Slicing a valley into transverse oscillators

(a) A particle in two dimensions has H = −∇² + V with V = 2x⁴ − x² + (x² + 1)²(y − x²/4)² (ħ²/2m = 1). E₀ is its lowest energy. Bound E₀ from below by solving for y at fixed x, and from above by a trial state.
(b) As in (a), with V = 3x⁴ − x² + (x² + 1)²(y − x²/4)².
(c) As in (a), with V = 4x⁴ − x² + (x² + 1)²(y − x²/4)².

Bounds are rounded outwards (lower ones down, upper ones up). Gaps and percentages come from the rounded numbers as printed.

(a) At fixed x the y oscillator has energy at least x² + 1. So E₀ is at least the lowest level of a particle on the line, for which now V = 2x⁴ + 1. Its ground state is even, so work on x > 0. For real W(x), integrating ‖ψ′ + Wψ‖² by parts gives H = A†A + U, with A = d/dx + W and U = V + W′ − W² (W(0) = 0 leaves no boundary term). As A†A ≥ 0, E₀ ≥ inf U, and a number lies under U if the difference can be written with no negative term.

With W = ax, U = 2x⁴ − a²x² + a + 1, and inf U is largest near a = 1.26. For W = 4x/3,
  W′ = 4/3 and W² = 16x²/9
  U = 2x⁴ − 16x²/9 + 7/3
  U − 157/81 = 2x⁴ − 16x²/9 + 32/81 = 2(x² − 4/9)² ≥ 0
so E₀ ≥ 157/81 > 1.938.

With W = bx² + ax, U = (2 − b²)x⁴ − 2abx³ − a²x² + 2bx + a + 1, and inf U is largest near a = 1.19 and b = 0.500. For W = 2x²/5 + 6x/5,
  W′ = 4x/5 + 6/5 and W² = 4x⁴/25 + 24x³/25 + 36x²/25
  U = 46x⁴/25 − 24x³/25 − 36x²/25 + 4x/5 + 11/5
  U − 343/160 = x(x − 3/4)²(46x/25 + 9/5) + (9/40)(x − 1/2)² + x/80 ≥ 0
so E₀ ≥ 343/160 > 2.143.

Upper bound, in the plane. Under ψ², let x and y − κx²/4 be independent Gaussians with variances α and β, and means 0. The Gaussian has ⟨H⟩ = 1/(4α) + 1/(4β) + ακ²/(16β) + 6α² − α + β(3α² + 2α + 1) + (1 − κ)²(105α⁴/16 + 15α³/8 + 3α²/16), and α = 1/4, β = 3/8 and κ = 5/8 give E₀ ≤ 1 + 2/3 + 25/1536 + 1/8 + 81/128 + 2457/262144 < 2.451.

So 2.143 ≤ E₀ ≤ 2.451, a gap of 12% of the zero-point energy (2.51). Numerically (uncertified) E₀ ≈ 2.3835. On the same scale the lower bounds 1.938 and 2.143 miss it by 18% and 9.6%, and the upper by 2.7%. The problem on the line has its level near 2.3360, so slicing causes 20% of the best lower bound's miss.

(b) At fixed x the y oscillator has energy at least x² + 1. So E₀ is at least the lowest level of a particle on the line, for which now V = 3x⁴ + 1.

With W = ax, U = 3x⁴ − a²x² + a + 1, and inf U is largest near a = 1.44. For W = 3x/2,
  W′ = 3/2 and W² = 9x²/4
  U = 3x⁴ − 9x²/4 + 5/2
  U − 133/64 = 3x⁴ − 9x²/4 + 27/64 = 3(x² − 3/8)² ≥ 0
so E₀ ≥ 133/64 > 2.07.

With W = bx² + ax, U = (3 − b²)x⁴ − 2abx³ − a²x² + 2bx + a + 1, and inf U is largest near a = 1.36 and b = 0.612. For W = 2x²/3 + 4x/3,
  W′ = 4x/3 + 4/3 and W² = 4x⁴/9 + 16x³/9 + 16x²/9
  U = 23x⁴/9 − 16x³/9 − 16x²/9 + 4x/3 + 7/3
  U − 7/3 = 23x⁴/9 − 16x³/9 − 16x²/9 + 4x/3 = x(x − 2/3)²(23x/9 + 83/189) + (25/21)x(x − 44/45)² ≥ 0
so E₀ ≥ 7/3 > 2.33.

Upper bound, in the plane. The Gaussian has ⟨H⟩ = 1/(4α) + 1/(4β) + ακ²/(16β) + 9α² − α + β(3α² + 2α + 1) + (1 − κ)²(105α⁴/16 + 15α³/8 + 3α²/16), and α = 1/4, β = 3/8 and κ = 5/8 give E₀ ≤ 1 + 2/3 + 25/1536 + 5/16 + 81/128 + 2457/262144 < 2.64.

So 2.33 ≤ E₀ ≤ 2.64, a gap of 12% of the zero-point energy (2.65). Numerically (uncertified) E₀ ≈ 2.568. On the same scale the lower bounds 2.07 and 2.33 miss it by 19% and 9.0%, and the upper by 2.7%. The problem on the line has its level near 2.529, so slicing causes 16% of the best lower bound's miss.

(c) At fixed x the y oscillator has energy at least x² + 1. So E₀ is at least the lowest level of a particle on the line, for which now V = 4x⁴ + 1.

With W = ax, U = 4x⁴ − a²x² + a + 1, and inf U is largest near a = 1.59. For W = 3x/2,
  W′ = 3/2 and W² = 9x²/4
  U = 4x⁴ − 9x²/4 + 5/2
  U − 13/6 = 4x⁴ − 9x²/4 + 1/3 = 4(x² − 9/32)² + 13/768 ≥ 0
so E₀ ≥ 13/6 > 2.16.

With W = bx² + ax, U = (4 − b²)x⁴ − 2abx³ − a²x² + 2bx + a + 1, and inf U is largest near a = 1.50 and b = 0.707. For W = 3x²/4 + 3x/2,
  W′ = 3x/2 + 3/2 and W² = 9x⁴/16 + 9x³/4 + 9x²/4
  U = 55x⁴/16 − 9x³/4 − 9x²/4 + 3x/2 + 5/2
  U − 37/15 = 55x⁴/16 − 9x³/4 − 9x²/4 + 3x/2 + 1/30 = x(x − 3/4)²(55x/16 + 93/32) + (45/256)(x − 23/60)² + 461/61440 ≥ 0
so E₀ ≥ 37/15 > 2.46.

Upper bound, in the plane. The Gaussian has ⟨H⟩ = 1/(4α) + 1/(4β) + ακ²/(16β) + 12α² − α + β(3α² + 2α + 1) + (1 − κ)²(105α⁴/16 + 15α³/8 + 3α²/16), and α = 1/5, β = 2/5 and κ = 3/5 give E₀ ≤ 5/4 + 5/8 + 9/800 + 7/25 + 76/125 + 33/6250 < 2.78.

So 2.46 ≤ E₀ ≤ 2.78, a gap of 12% of the zero-point energy (2.78). Numerically (uncertified) E₀ ≈ 2.716. On the same scale the lower bounds 2.16 and 2.46 miss it by 20% and 9.2%, and the upper by 2.3%. The problem on the line has its level near 2.683, so slicing causes 13% of the best lower bound's miss.